The saturation field of a spin-(½, 2) Heisenberg strip with two sites and two triangles per cell

Each cell n ∈ ℤ has spins aₙ and bₙ of lengths ½ and 2 (ħ = 1), and

H = H₀ − h Sᶻ_total, with H₀ = Σₙ [aₙ·bₙ + aₙ·aₙ₊₁ + aₙ·bₙ₊₁ + bₙ·aₙ₊₁].

Bracket h_sat, the least h at which the polarized state is a ground state.

Upper bounds are rounded up.

The polarized state has ⟨H₀⟩ = 3 × 1 + 1/4 = 3.25 per cell. A magnon (one spin lowered by a step) of momentum k costs an eigenvalue of h + T, where the Hermitian matrix T has

T_aa = −7 + cos k, T_bb = −1.5, T_ab = 1 + 2 cos k.

With u = cos k, det(h + T) = h² + uh − 8.5h − 4u² − 5.5u + 9.5. This is h(h − 7.5) at k = 0 and h² − 9.5h + 11 at k = π. Over all k, the largest root in h occurs at k = π. Below it a magnon lowers the energy, so h_sat ≥ h₁ = (19 + √185)/4 ≈ 8.150368.

For each spin let ν = s − Sᶻ and β = S⁺/√(2s). Then, summing the quadratic form over sites, H = const + β†(h + T)β + V, with

V = Σₙ [ν(aₙ)ν(bₙ) + ν(aₙ)ν(aₙ₊₁) + ν(aₙ)ν(bₙ₊₁) + ν(bₙ)ν(aₙ₊₁) + (h − 1.5) ν(bₙ)(ν(bₙ) − 1)/4].

Every part is nonnegative at h₁, so h_sat = h₁ exactly.

For comparison, H is the sum of the translates of

K = (1/2) (a₁·b₁ + a₂·b₂) + a₁·a₂ + a₁·b₂ + b₁·a₂ − h[(1/2) (aᶻ₁ + aᶻ₂ + bᶻ₁ + bᶻ₂)],

whose polarized state lies below all its states with 1, 2, 3 and 4 magnons beyond h ≈ 8.15037, 6.865, 4.577 and 3.433 respectively (no larger number needs more than the highest of these), so h_sat ≤ 8.15037.

With coupling g on bₙ·aₙ₊₁, the cluster a₁…b₃ confirms each h₁ as h_sat to 0.00001:

g | h₁ | reached at
−1 | 4.5 | cos k = −1/2
0.25 | (61 + √1865)/16 ≈ 6.5116 | k = π
0.5 | (33 + √545)/8 ≈ 7.0432 | k = π
1.5 | (43 + √985)/8 ≈ 9.2981 | k = π
2 | 6 + 2√5 ≈ 10.4721 | k = π
3 | (29 + √505)/4 ≈ 12.8681 | k = π